Conditions for an energy difference from 2-RDM bounds: 8 electrons in 6 orbitals of adenine with its N7–H14 bond stretched to 1.45 Å

Adenine (C₅H₅N₅, SMILES Nc1ncnc2[nH]cnc12, with its heavy atoms numbered from the left), with its N7–H14 bond stretched from 1.01 to 1.45 Å. Bond lengths in Å: N5–C6 1.33; C8–N9 1.30; C2–C10, C6–C10 1.41. We keep 8 electrons in 6 localized RHF/6-31G orbitals, and freeze the other 62. Filled in the mean field: 1 = sp(N9), 2 = p(N7), 3 = π(C8–N9), 4 = π(C2–C10–C6). Empty: 5 = π*(C8–N9), 6 = π*(N5–C6–C10).

H = Σ h_pq E_pq + ½ Σ (pq|rs)(E_pq E_rs − δ_qr E_ps), where E_pq = a_p†a_q + b_p†b_q, and a and b annihilate up and down electrons. Our bounds are for this finite model, defined by these rounded integrals, with h_pq = h_qp, (pq|rs) = (qp|rs) = (rs|pq) and all others zero. Repulsion integrals under 12 were replaced by their mean field. All energies are in millihartree.
h11 = −3150, h22 = −2528, h33 = −2899, h44 = −2370, h55 = −2503, h66 = −1904, h24 = 17, h25 = −92, h26 = −42, h34 = −226, h35 = 280, h36 = 117, h45 = 87, h46 = −52, h56 = −71
(11|11) = 748, (11|22) = 215, (11|33) = 475, (11|44) = 259, (11|55) = 440, (11|66) = 224, (22|22) = 563, (22|33) = 274, (22|44) = 244, (22|55) = 334, (22|66) = 336, (33|33) = 481, (33|44) = 265, (33|55) = 464, (33|66) = 247, (44|44) = 411, (44|55) = 262, (44|66) = 360, (55|55) = 485, (55|66) = 259, (66|66) = 447
(13|13) = 39, (15|15) = 35, (23|23) = 14, (25|25) = 51, (26|26) = 50, (34|34) = 15, (35|35) = 134, (36|36) = 16, (45|45) = 21, (46|46) = 74, (56|56) = 20
(11|23) = −25, (11|24) = −18, (11|25) = 54, (11|34) = 49, (11|35) = −153, (11|36) = −50, (11|45) = −38, (11|46) = 27, (11|56) = 44, (22|25) = −88, (22|26) = 89, (22|35) = 45, (22|46) = −39, (22|56) = −54, (33|24) = −17, (33|25) = 55, (33|34) = 27, (33|35) = −51, (33|36) = −44, (33|45) = −42, (33|46) = 17, (33|56) = 17, (44|23) = −12, (44|26) = −33, (44|34) = 18, (44|35) = −24, (44|36) = 22, (44|45) = 40, (44|46) = 42, (44|56) = 26, (55|23) = 16, (55|24) = −19, (55|25) = 41, (55|26) = 26, (55|34) = 15, (55|36) = −40, (55|45) = −44, (55|46) = 13, (66|23) = −14, (66|24) = 25, (66|25) = −29, (66|26) = −32, (66|36) = 36, (66|45) = 27, (66|46) = −44
(13|15) = −35, (23|35) = 36, (24|46) = −20, (25|26) = −29, (25|36) = −12, (25|45) = −13, (25|56) = 17, (26|56) = −17, (34|35) = −34, (34|46) = 19, (34|56) = 12, (35|56) = −35, (36|45) = 14, (45|46) = 12, (46|56) = 20

Let Δ be the energy of the lowest doublet with 7 electrons less that of the lowest singlet with 8, which is an ionization energy within these orbitals. The difference of two lower bounds only estimates Δ. A rigorous window takes each lower bound against the other state's upper bound, so its width is the sum of the two gaps. Which conditions narrow it? The variational 2-RDM (two-electron reduced density matrix) lower bound, or bootstrap, is a semidefinite program. Its unknowns are the one- and two-body moments (expectation values), and it minimizes ⟨H⟩ under conditions that the true state meets. The moments that it finds, the minimizer, need not be those of any state. They can be taken real, and averaged over spin rotations and the changes of orbitals' signs that leave H unchanged. For an open shell, averaging over rotations makes the program smaller but the bound weaker. We start with the sum rules ⟨N⟩ = 8, ⟨E_pq N⟩ = 8⟨E_pq⟩ and ⟨S²⟩ = 0 for the singlet, or ⟨N⟩ = 7, ⟨E_pq N⟩ = 7⟨E_pq⟩ and ⟨S²⟩ = ¾ for the doublet, and with ⟨O†O⟩ ≥ 0 for every O that removes two electrons (the P condition), adds two (Q) or moves one (G). At each step we try further conditions, going on to larger ones, up to a limit, if none gains much. We shortlist them by their results, and from that list keep for both states the cheapest that narrows the window at least three quarters as much as the best. Where a cost differs between the states we give the larger.

For orbital 1, say, n1 = E11, m1 = 2 − n1, q1 = n1 − 1, S1 is its spin, and z1, s1 and d1 project on zero, single and double occupation. Numbers are computed in floating point unless they are called proved. Proved bounds are rounded outwards. Unproved energies and gains can be off by 1 in their last digit, as we round them so that they add up. Working uses the printed numbers, an expectation value given without working uses the unrounded moments, and a 0 may be a small number rounded.

The upper bounds come from trial states. Their main configurations are given as the number of electrons in each orbital, with their weights rounded down.
With 8 electrons, the lowest singlet eigenvector is at −12936.286, with 222200 95.7%, 220220 2.5%, 222002 0.54%, 202211 0.17%, 202202 0.17%, 202220 0.15%.
With 7 electrons, the lowest doublet eigenvector is at −12575.514, with 221200 47.8%, 222100 43.9%, 211210 1.8%, 212200 1.4%, 221110 0.99%, 220120 0.90%.
They put Δ at 360.772.

Step 1. P, Q and G leave gaps of 2.390 and 15.924. So the difference of the two lower bounds has an error of −13.534, and the window on Δ has width 18.314.

We look at the singlet. We show a few of the moments, rounded, in units of 10⁻⁴. We mostly pick ones that differ a lot from the trial state's, or that a test below depends on.
moment | meaning | trial state | minimizer
m2n5 | holes in p(N7) times electrons in π*(C8–N9) | 122 | 230
m2n6 | holes in p(N7) times electrons in π*(N5–C6–C10) | 120 | 218
m3n6 | holes in π(C8–N9) times electrons in π*(N5–C6–C10) | 35 | 144
m4n5 | holes in π(C2–C10–C6) times electrons in π*(C8–N9) | 51 | 159
n5n6 | electrons in π*(C8–N9) times electrons in π*(N5–C6–C10) | 52 | 254
E62² | a pair from p(N7) to π*(N5–C6–C10) | −843 | −1026
E64² | a pair from π(C2–C10–C6) to π*(N5–C6–C10) | −1491 | −1693
Against the trial state, the minimizer changes the terms of H that move no electrons by +4.04. Among the others, it saves most on moving a pair from π(C2–C10–C6) to π*(N5–C6–C10) (−1.50), then a pair from p(N7) to π*(N5–C6–C10) (−0.91), then a pair from π(C8–N9) to π*(C8–N9) (−0.85).
With K = n5 + n6 electrons excited, ⟨K(K − 1)⟩/⟨K⟩ would be 1 for double excitations alone. It is 1.02 in the trial state and 1.45 in the minimizer, whose excitations come in larger bunches.

We look at the doublet. The unit is now 10⁻³.
moment | meaning | trial state | minimizer
d5 | π*(C8–N9) doubly occupied | 15 | 35
m2 | holes in p(N7) | 61 | 106
n5n6 | electrons in π*(C8–N9) times electrons in π*(N5–C6–C10) | 7 | 57
S3·S5 | spin correlation of π(C8–N9) and π*(C8–N9) | 8 | 7
E53² | a pair from π(C8–N9) to π*(C8–N9) | −133 | −208
Against the trial state, the minimizer changes the terms of H that move no electrons by +19.13. Among the others, it saves most on moving a pair from π(C8–N9) to π*(C8–N9) (−9.99), then a pair from π(C2–C10–C6) to π*(N5–C6–C10) (−7.03), then a pair from p(N7) to π*(N5–C6–C10) (−3.40).

To find the numbered tests, we scan thousands of simple inequalities at the minimizer, and pick a few that it breaks, favouring short ones with a large estimated gain. For contrast, we sometimes add one that it meets.

(1) The spin of π(C8–N9) can couple to π*(C8–N9) only while that holds one electron, and S3·S5 is −¾ in a singlet and ¼ in a triplet. So S3·S5 ≤ ¼ s5.
⟨¼ s5 − S3·S5⟩ = ¼(12) − 7 = −4, which is impossible. The trial state gives 1.5. Mixing in 4/5.5 ≈ 73% of the trial state would repair it, so alone it can close at most that much of the gap.

(2) W = S2·S5 − 3 S3·S5 vanishes unless π*(C8–N9) has an unpaired electron. If only orbital 2 has one too, W ≥ −¾, and if only 3 has, W ≥ −¾. If both have, W is −½ in the quartet and ½ ± ½√13 in the doublets. So, rounding down, W ≥ −(11/8) s5.
⟨(11/8) s5 + S2·S5 − 3 S3·S5⟩ = (11/8)(12) + (−9) − 3(7) = −13.5, which is impossible. The trial state gives 19. So alone it can close at most 13.5/32.5 ≈ 42% of the gap.

Erdahl's T1 condition is ⟨O†O + OO†⟩ ≥ 0 for any sum O of products of three annihilators. The three-body terms cancel. T2 is like T1, but for products of a creator followed by two annihilators. T2′ extends T2 by letting each of its two squares add its own single annihilators, on any of the same orbitals, to O. Braces limit O to some orbitals. Three sets in braces give the orbitals for each of O's three factors. Doublet or quartet limits O to that spin. We can ask that a few orbitals have a positive reduced density matrix, with only the electron numbers and spins that the other orbitals can complete. Its higher moments are new unknowns, shared with any other condition on those orbitals.
A condition's cost is its number of Lagrange multipliers: one for an equation or inequality, and r(r + 1)/2 for each spin block with r rows, which makes 2034 for P, Q and G. Its gain is the rise in the bound when we add it and solve again.
To search for good orbitals for a type of condition, we estimate the gains of many choices for one state, solve with up to three of the most promising, and list the best for that state. Other candidates may just take the orbitals of a numbered test. In all we solve with 14 conditions, and list 8.
condition | cost | singlet's gain | doublet's gain | error | width
(2) alone | 1 | 0.000 | 0.473 | −13.061 | 17.841
(1) alone | 1 | 0.000 | 0.444 | −13.090 | 17.870
density matrix of {3,5} | 15 | 0.000 | 0.711 | −12.823 | 17.603
quartet T2 on {3,5}†{2,5,6}{4,5,6} | 78 | 0.232 | 2.402 | −11.364 | 15.680
T2′ on {2,4,5}†{3}{5} | 111 | 0.000 | 0.874 | −12.660 | 17.440
T1 on {2,4}{4,6}{2,3,6} | 130 | 0.334 | 2.877 | −10.991 | 15.103
T1 on {2,4,5,6} | 220 | 0.332 | 3.626 | −10.240 | 14.356
T2 on {3,5,6}†{3,5}{3,6} | 276 | 0.209 | 0.929 | −12.814 | 17.176
We keep T1 on {2,4}{4,6}{2,3,6}, and the gaps become 2.056 and 13.047.

Step 2. The doublet has the larger gap. The unit is now 10⁻⁴.
moment | meaning | trial state | minimizer
d5 | π*(C8–N9) doubly occupied | 152 | 334
m2 | holes in p(N7) | 612 | 1030
n5n6 | electrons in π*(C8–N9) times electrons in π*(N5–C6–C10) | 75 | 457
S2·S5 | spin correlation of p(N7) and π*(C8–N9) | −88 | −113
E53² | a pair from π(C8–N9) to π*(C8–N9) | −1335 | −1973

The negative eigenvalues of the whole T1 matrix, over spin orbitals, add up to −2359 in those units, with most weight on products of the orbitals 235 (17%), 345 (11%), 246 (8%) and 245 (7%). Those of T2 add up to −8858, led by 5†25 (7%), 5†35 (6%), 5†45 (6%) and 6†35 (4%).

(3) W = 2 S2·S5 − 3 S3·S5 vanishes unless π*(C8–N9) has an unpaired electron. If only orbital 2 has one too, W ≥ −3/2, and if only 3 has, W ≥ −¾. If both have, W is −¼ in the quartet and ¼ ± ½√19 in the doublets. So, rounding down, W ≥ −2 s5.
⟨2 s5 + 2 S2·S5 − 3 S3·S5⟩ = 2(139) + 2(−113) − 3(80) = −188, which is impossible. The trial state gives 333. So alone it can close at most 188/521 ≈ 36% of the gap.

(4) This tests the amplitude for moving two electrons from p(N7) and π(C8–N9) to π(C2–C10–C6) and π*(C8–N9) with the T2 operators u = E53a5, v = n5a3 and w = E25a4, writing (u,v) for ⟨u†v + vu†⟩.
(u,u) = ⟨n5 − d5 − 2 S3·S5⟩ = 808 − 334 − 2(80) = 314
(v,v) = ⟨n5 + 2 d5⟩ = 808 + 2(334) = 1476
(w,w) = ⟨1 − ½ m2 − q4 − ½ n5 + ½ m2q4 + ½ m2n5 + ½ q4n5 − 2 S2·S5⟩ = 10000 − ½(1030) − 5286 − ½(808) + ½(671) + ½(877) + ½(290) − 2(−113) = 4940
(u,v) = ⟨−½ n5 − d5⟩ = −½(808) − 334 = −738
(u,w) = ⟨−½ E42E53⟩ = −½(193) = −96.5
(v,w) = ⟨−½ E52E43⟩ = −½(1108) = −554
For O = 13u + 7v + w, (O,O) = 169(314) + 49(1476) + 4940 + 182(−738) + 26(−96.5) + 14(−554) = −14251, which is impossible. The trial state gives 17282.

(5) X = q3 + n5 − m2, the electrons in p(N7), π(C8–N9) and π*(C8–N9) less 3, takes integer values, so X² ≥ X.
⟨X⟩ = ⟨q3 + n5 − m2⟩ = 4640 + 808 − 1030 = 4418
⟨X²⟩ = ⟨1 + m2 + n5 + 2 z2 − s3 + 2 d5 − 2 m2q3 − 2 m2n5 + 2 q3n5⟩ = 10000 + 1030 + 808 + 2(172) − 5019 + 2(334) − 2(438) − 2(877) + 2(−365) = 4471
⟨½X(X − 1)⟩ = ½(4471) − ½(4418) = 26.5, so it holds. The trial state gives 98.

We solve with 13 conditions, and list 8.
condition | cost | singlet's gain | doublet's gain | error | width
(3) alone | 1 | 0.000 | 0.465 | −10.526 | 14.638
(5) for every choice of orbitals | 20 | 0.000 | 0.000 | −10.991 | 15.103
T2 on {2,5}†{5}{3,4} | 46 | 0.000 | 0.608 | −10.383 | 14.495
density matrix of {2,3,5} | 104 | 0.066 | 2.107 | −8.950 | 12.930
quartet T2 on {3,5}†{2,4,5,6}{3,4,5,6} | 210 | 0.343 | 1.904 | −9.430 | 12.856
T2 on {3,5}†{5,6}{2,3,4} | 378 | 0.097 | 1.539 | −9.549 | 13.467
T2′ on {5}†{2,3,4}{4,5,6} | 414 | 0.001 | 1.238 | −9.754 | 13.864
T1 on {2,3}{3,5,6}{2,3,4,5} | 423 | 0.311 | 4.269 | −7.033 | 10.523
We keep T1 on {2,3}{3,5,6}{2,3,4,5}, and the gaps become 1.745 and 8.778.

Step 3. The doublet has the larger gap.
moment | meaning | trial state | minimizer
m1 | holes in sp(N9) | 43 | 171
m2 | holes in p(N7) | 612 | 911
z1 | sp(N9) empty | 21 | 61
S1·S2 | spin correlation of sp(N9) and p(N7) | 0 | 35
E53² | a pair from π(C8–N9) to π*(C8–N9) | −1335 | −1761

(6) The spin of p(N7) can couple to sp(N9) only while that holds one electron. So S1·S2 ≤ ¼ s1.
⟨¼ s1 − S1·S2⟩ = ¼(49) − 35 = −22.75, which is impossible. The trial state gives 0.

We solve with 20 conditions, and list 9.
condition | cost | singlet's gain | doublet's gain | error | width
(6) alone | 1 | 0.000 | 0.136 | −6.897 | 10.387
density matrix of {1,2} | 15 | 0.000 | 0.136 | −6.897 | 10.387
doublet T2 on {2,4,5,6}†{5}{3,5} | 78 | 0.000 | 0.121 | −6.912 | 10.402
T1 on {2,4,5,6} | 220 | 0.147 | 0.528 | −6.652 | 9.848
T1 on {4,6}{2,3,6}{2,4,5} | 396 | 0.289 | 1.453 | −5.869 | 8.781
density matrices of {1,2,3}, {2,3,4}, {2,3,5} and {3,4,5} | 416 | 0.308 | 2.083 | −5.258 | 8.132
T2′ on {2,3,4,5}†{5}{2,3,5} | 442 | 0.000 | 0.300 | −6.733 | 10.223
T1 on {2,3,4,5,6} | 875 | 0.738 | 3.114 | −4.657 | 6.671
T2′ on {2,3,5}†{2,3}{2,3,4,5} | 1110 | 0.034 | 0.867 | −6.200 | 9.622
We keep T1 on {2,3,4,5,6}, and the gaps become 1.007 and 5.664.

Step 4. The doublet has the larger gap.
moment | meaning | trial state | minimizer
m1 | holes in sp(N9) | 43 | 168
m2 | holes in p(N7) | 612 | 853
z1 | sp(N9) empty | 21 | 72
S1·S2 | spin correlation of sp(N9) and p(N7) | 0 | 35
E53² | a pair from π(C8–N9) to π*(C8–N9) | −1335 | −1684

(7) An odd number of electrons in p(N7) leaves a net spin. With Y = m2 − 1 and T = 2 S1 − S2, Y + 2Tz is odd, so its square is at least 1, and averaging over rotations gives 3Y² + 4T² ≥ 3.
⟨Y²⟩ = ⟨1 − m2 + 2 z2⟩ = 10000 − 853 + 2(113) = 9373
⟨T²⟩ = ⟨3 s1 + ¾ s2 − 4 S1·S2⟩ = 3(24) + ¾(628) − 4(35) = 403
⟨3Y² + 4T² − 3⟩ = 3(9373) + 4(403) − 30000 = −269, which is impossible. The trial state gives 0.

(8) The spin of π*(N5–C6–C10) can couple to sp(N9) only while that holds one electron. So S1·S6 ≤ ¼ s1.
⟨¼ s1 − S1·S6⟩ = ¼(24) − 23 = −17, which is impossible. The trial state gives 0.

We solve with 20 conditions, and list 10. From a long list like this one we also drop some at random, but never the best of all for that state.
condition | cost | singlet's gain | doublet's gain | error | width
(8) alone | 1 | 0.000 | 0.061 | −4.596 | 6.610
density matrix of {1,2} | 15 | 0.000 | 0.182 | −4.475 | 6.489
density matrix of {1,6} | 15 | 0.000 | 0.061 | −4.596 | 6.610
(7) for every choice of orbitals | 30 | 0.000 | 0.055 | −4.602 | 6.616
T1 on {1}{2,3,4,5,6}{2,3,4,5,6} | 380 | 0.071 | 0.735 | −3.993 | 5.865
T1 on {1,2,3,4,5} | 875 | 0.080 | 0.427 | −4.310 | 6.164
quartet T2 on {1,2,3,4,5,6}†{1,3,4,5}{2,3,4,5} | 1830 | 0.229 | 0.377 | −4.509 | 6.065
all of T1 | 2695 | 0.331 | 1.235 | −3.753 | 5.105
T2′ on {2,3,4,5} | 2928 | 0.159 | 0.983 | −3.833 | 5.529
T2 on {1,2,3,4,5}†{1,2,5}{1,2,3,4,5} | 6600 | 0.141 | 0.593 | −4.205 | 5.937
We keep all of T1, and the gaps become 0.676 and 4.429.

Step 5. The doublet has the larger gap.
moment | meaning | trial state | minimizer
m1 | holes in sp(N9) | 43 | 163
m2 | holes in p(N7) | 612 | 804
m1n5 | holes in sp(N9) times electrons in π*(C8–N9) | 63 | 218
E53² | a pair from π(C8–N9) to π*(C8–N9) | −1335 | −1593
E64² | a pair from π(C2–C10–C6) to π*(N5–C6–C10) | −704 | −944

condition | cost | singlet's gain | doublet's gain | error | width
quartet T2 on {2,3,4,5,6} | 1275 | 0.449 | 0.374 | −3.828 | 4.282
T2′ on {2,3,5,6}†{2,3}{2,3,4,5} | 1921 | 0.028 | 0.665 | −3.116 | 4.412
T2 on {2,3,4,5}†{2,3,4,5,6}{2,3,4,5,6} | 5870 | 0.386 | 0.672 | −3.467 | 4.047
We keep quartet T2 on {2,3,4,5,6}, and the gaps become 0.227 and 4.055.

In one more step we find no promising test that differs much from the earlier ones. We solve with 4 conditions, but the one that we would keep narrows the window by only 12%. We stop without it.

For comparison, P, Q and G would leave 0.676 and 4.429 with all of T1 at a cost of 2695, or 0.019 and 0.731 with all of T2′ at a cost of 30201.

For the member of the multiplet with Sz = S, which S₊ annihilates, instead of the average over rotations, P, Q and G alone would cost 5772 and leave an energy gap of 6.212 for the doublet.

For the conditions that we kept, the Lagrange multipliers write H as a constant plus terms with nonnegative expectation values (a sum-of-squares certificate, too long to print). Rounding them and the trial states, checking in exact arithmetic and rounding the result outwards proves −12936.513 ≤ E(singlet) ≤ −12936.285 and −12579.569 ≤ E(doublet) ≤ −12575.513.
So 356.716 ≤ Δ ≤ 361.000.